Two electrons and a repulsive charge in a hard sphere of radius 2

In atomic units two electrons have H = −½∇₁² − ½∇₂² + 1/r₁ + 1/r₂ + 1/r₁₂, in the continuum ball r < 2, with ψ = 0 at its wall. Enclose E, the lowest ¹S level.

Bounds are rounded outwards (lower ones, floors and orbital energies down, and upper ones and Ritz values up). Gaps and differences come from the printed numbers.

Inside the ball 1/r₁₂ ≥ 0.25, which leaves independent electrons. Their orbitals, bounded by local energies and named as in hydrogen, put floors under the first levels. The last column is an estimate from above, from the largest basis below.
level | orbitals | their energies | floor | Ritz value
1 | 1s 1s | 2.363, 2.363 | 4.976 | 5.487
2 | 2p 2p | 3.430, 3.430 | 7.110 | 7.750
3 | 1s 2s | 2.363, 6.433 | 9.046 | 9.686
4 | 3d 3d | 4.961, 4.961 | 10.172 | 10.830
5 | 2p 3p | 3.430, 8.619 | 12.299 | 13.041
Given a floor ρ under level 2, Temple's inequality is E ≥ ⟨H⟩ − variance/(ρ − ⟨H⟩) for ⟨H⟩ < ρ. Lehmann's method optimizes it, and can use any later floor that exceeds the previous level's Ritz value, as at levels 2, 3, 4 and 5.

Let x₁, x₂ and x₁₂ be the distances in units of the radius. Trial functions are (1 − x₁)(1 − x₂) times a polynomial Q in them.
Q = 1 has, in the unit ball, ⟨−½∇₁²⟩ = 5, ⟨1/x₁⟩ = 5/2 and ⟨1/x₁₂⟩ = 25/14. In H these count 0.5, 1 and 0.5 times, for both electrons. So ⟨H⟩ ≈ 2.5000 + 2.5000 + 0.8929, and E ≤ 5.893. With variance 4.633, Temple subtracts 4.633/1.217: E ≥ 2.08, which is weaker than level 1's floor.
Q = (x₁ + x₂) + x₁₂ has ⟨−½∇₁²⟩ = 48873/8702, ⟨1/x₁⟩ = 9112/4351 and ⟨1/x₁₂⟩ = 6064/4351. So ⟨H⟩ ≈ 2.8081 + 2.0942 + 0.6969, and E ≤ 5.600. With variance 2.387, Temple subtracts 2.387/1.511: E ≥ 4.01, which is weaker than level 1's floor.
Q = 1 − 5(x₁ + x₂) − 2x₁₂ + 5(x₁² + x₂²) − 3x₁x₂ has ⟨−½∇₁²⟩ ≈ 5.41941, ⟨1/x₁⟩ ≈ 2.07287 and ⟨1/x₁₂⟩ ≈ 1.43033. So ⟨H⟩ ≈ 2.7097 + 2.0729 + 0.7152, and E ≤ 5.498. With variance 0.3980, Temple subtracts 0.3980/1.612: E ≥ 5.250.

All Q up to a given degree, with gaps relative to ⟨1/r₁₂⟩ ≈ 0.709:
degree | functions | level whose floor is used | Lehmann lower | Ritz upper | relative gap | seconds, given the integrals
0 | 1 | 2 | 2.0 | 5.90 | 5.5 | 0.007
1 | 3 | 2 | 4.3 | 5.60 | 1.8 | 0.01
2 | 7 | 2 | 5.37 | 5.498 | 0.18 | 0.01
3 | 13 | 4 | 5.4820 | 5.48704 | 0.0071 | 0.02
4 | 22 | 5 | 5.48584 | 5.486274 | 6.1e-4 | 0.02
5 | 34 | 5 | 5.486181 | 5.4862043 | 3.3e-5 | 0.02
7 | 70 | 5 | 5.48620100 | 5.486201286 | 4.0e-7 | 0.03
9 | 125 | 5 | 5.486201232 | 5.4862012707 | 5.5e-8 | 0.04
11 | 203 | 5 | 5.4862012614 | 5.4862012697 | 1.2e-8 | 0.09
The first of these printed bounds to beat the floor 4.976 is at degree 2.

At degree 5, keeping only some powers of x₁₂, with the best Ritz value standing for E:
powers | functions | Lehmann | Ritz | E − Lehmann | Ritz − E
0 only | 12 | 5.34 | 5.537 | 0.15 | 0.051
0, 2, 4 | 20 | 5.476 | 5.4883 | 0.010 | 0.0021
0, 1 | 21 | 5.48596 | 5.486226 | 2.4e-4 | 2.5e-5

The best function's kinetic energy is 2.716, and the central charge contributes 2.061 (uncertified). As the radius varies:
radius | lower | upper
1.2 | 12.06578 | 12.06579
1.6 | 7.69367 | 7.69368
2 | 5.48620 | 5.48621
2.4 | 4.18927 | 4.18928